Barta and Temple with polynomials for a Coulomb-plus-quadratic potential in a box

(a) A particle in the interval 0 < x < 1, with ψ = 0 on the boundary, has H = −d²/dx² + V with V = −1/x − 8x² (ħ²/2m = 1). E₀ is its lowest energy. Enclose E₀.
(b) As in (a), with V = −3/x − 8x².

Bounds are rounded outwards (lower ones down, upper ones up), the second level without V is rounded down, and energy variances are rounded up. Gaps and percentages come from the rounded numbers as printed.

(a) Writing ψ = xf(x) makes f a radial function in 3 dimensions, with ∇²f = f″ + 2f′/x and weight x².

If f > 0 inside, Barta's inequality gives E₀ ≥ inf U, where U = Hf/f.

For f = (1 − x)(1 + x/4) = 1 − 3x/4 − x²/4, Hf = 1/(2x) + 9/4 + x/4 − 8x² + 6x³ + 2x⁴, and
  x(1 − x)(4 + x)(U − 19/5) = 2 − 31x/5 + 62x²/5 − 141x³/5 + 24x⁴ + 8x⁵ = (x − 1/2)²(31/5 + 9x/5 + 32x² + 8x³) + (9/20)(1 − x) ≥ 0
so E₀ ≥ 19/5 = 3.8.

For f = (1 − x)(1 + x/2 − x²/2) = 1 − x/2 − x² + x³/2, Hf = 13/2 − 5x − 17x²/2 + 4x³ + 8x⁴ − 4x⁵, and
  (2 − x)(1 − x)(1 + x)(U − 13/3) = 13/3 − 17x/3 − 25x²/3 + 11x³/3 + 16x⁴ − 8x⁵ = x(x − 2/3)²[(1 − x)(8/3 + 8x) + 35/3] + (8125/972)(x − 18/25)² + 47x²/972 ≥ 0
so E₀ ≥ 13/3 > 4.333.

Without V the second level of this sector is 4π² > 39. As for hydrogen, −(1/10)∇² − 1/x ≥ −(1/2)²/(1/10) = −5/2, which leaves 9/10 of the kinetic energy. As
  V + 1/x + 8 = 8 − 8x² = 8(1 − x²) ≥ 0
H's second level is E₁ ≥ 351/10 − 5/2 − 8 > 24 = ρ. If E₁ ≥ ρ, then (H − E₀)(H − ρ) ≥ 0, so a state of mean energy η < ρ and variance σ² gives Temple's bounds η − σ²/(ρ − η) ≤ E₀ ≤ η.

For f = 1 − x/5 − 8x²/5 + 4x³/5, (H − 5)f = −3/(5x) + 24/5 − 7x − 4x²/5 − 12x³/5 + 64x⁴/5 − 32x⁵/5. Averaging over the normalized measure, ⟨xⁿ⟩ = 3/(n + 3). Then
  ‖f‖² = ⟨1 − 2x/5 − 79x²/25 + 56x³/25 + 56x⁴/25 − 64x⁵/25 + 16x⁶/25⟩ = 1 − 3/10 − 237/125 + 28/25 + 24/25 − 24/25 + 16/75 = 103/750
  (f, (H − 5)f) = ⟨−3/(5x) + 123/25 − 7x − 189x²/25 + 64x³/5 + 224x⁴/25 − 144x⁵/25 − 528x⁶/25 + 512x⁷/25 − 128x⁸/25⟩ = −9/10 + 123/25 − 21/4 − 567/125 + 32/5 + 96/25 − 54/25 − 176/25 + 768/125 − 384/275 = 119/5500
  ‖(H − 5)f‖² = ⟨9/(25x²) − 144/(25x) + 786/25 − 1656x/25 + 221x²/5 − 136x³/5 + 824x⁴/5 − 1184x⁵/5 + 1872x⁶/25 − 256x⁷/5 + 4864x⁸/25 − 4096x⁹/25 + 1024x¹⁰/25⟩ = 27/25 − 216/25 + 786/25 − 1242/25 + 663/25 − 68/5 + 2472/35 − 444/5 + 624/25 − 384/25 + 14592/275 − 1024/25 + 3072/325 = 514/5005
so η = 5 + (119/5500)/(103/750) = 11687/2266 and σ² = (514/5005)/(103/750) − (357/2266)² < 0.723. Thus E₀ ≥ 11687/2266 − 0.723/(24 − 11687/2266) > 5.119.

So 5.119 ≤ E₀ ≤ 5.158, a gap of 0.39% of the kinetic energy (9.89). Numerically (uncertified) E₀ ≈ 5.1526. On the same scale the lower bounds 3.800, 4.333 and 5.119 miss it by 14%, 8.3% and 0.34%, and the upper by 0.055%.

(b) For f = (1 − x)(1 − x/2) = 1 − 3x/2 + x²/2, Hf = 3/2 − 3x/2 − 8x² + 12x³ − 4x⁴, and
  (2 − x)(U + 5) = 13 − 5x − 16x² + 8x³ = (1 − x)[8x(1 − x) + 13] ≥ 0
so E₀ ≥ −5.

For f = (1 − x)(1 − x/2 + x²/4) = 1 − 3x/2 + 3x²/4 − x³/4, Hf = 3x/4 − 29x²/4 + 12x³ − 6x⁴ + 2x⁵, and
  (1 − x)(4 − 2x + x²)(U + 3/4) = 3 − 3x/2 − 107x²/4 + 189x³/4 − 24x⁴ + 8x⁵ = x(x − 1/2)²[8(x − 1)² + 85/4] + (13/2)(x − 141/208)² + 87/6656 ≥ 0
so E₀ ≥ −3/4 = −0.75.

As for hydrogen, −(1/4)∇² − 3/x ≥ −(3/2)²/(1/4) = −9, which leaves 3/4 of the kinetic energy. As
  V + 3/x + 8 = 8 − 8x² = 8(1 − x²) ≥ 0
H's second level is E₁ ≥ 117/4 − 9 − 8 > 12 = ρ.

For f = 1 − 7x/5 + 2x²/5, Hf = −1/(5x) + 9/5 − 6x/5 − 8x² + 56x³/5 − 16x⁴/5. Averaging over the normalized measure, ⟨xⁿ⟩ = 3/(n + 3). Then
  ‖f‖² = ⟨1 − 14x/5 + 69x²/25 − 28x³/25 + 4x⁴/25⟩ = 1 − 21/10 + 207/125 − 14/25 + 12/175 = 113/1750
  (f, Hf) = ⟨−1/(5x) + 52/25 − 19x/5 − 28x²/5 + 548x³/25 − 552x⁴/25 + 224x⁵/25 − 32x⁶/25⟩ = −3/10 + 52/25 − 57/20 − 84/25 + 274/25 − 1656/175 + 84/25 − 32/75 = 1/2100
  ‖Hf‖² = ⟨1/(25x²) − 18/(25x) + 93/25 − 28x/25 − 796x²/25 + 304x³/5 + 128x⁴/5 − 4288x⁵/25 + 4416x⁶/25 − 1792x⁷/25 + 256x⁸/25⟩ = 3/25 − 27/25 + 93/25 − 21/25 − 2388/125 + 152/5 + 384/35 − 1608/25 + 1472/25 − 2688/125 + 768/275 = 348/9625
so η = (1/2100)/(113/1750) = 5/678 and σ² = (348/9625)/(113/1750) − (5/678)² < 0.56. Thus E₀ ≥ 5/678 − 0.56/(12 − 5/678) > −0.0394.

So −0.0394 ≤ E₀ ≤ 0.0074, a gap of 0.46% of the kinetic energy (10.2). Numerically (uncertified) E₀ ≈ 0.00243. On the same scale the lower bounds −5.0000, −0.7500 and −0.0394 miss it by 49%, 7.4% and 0.41%, and the upper by 0.049%.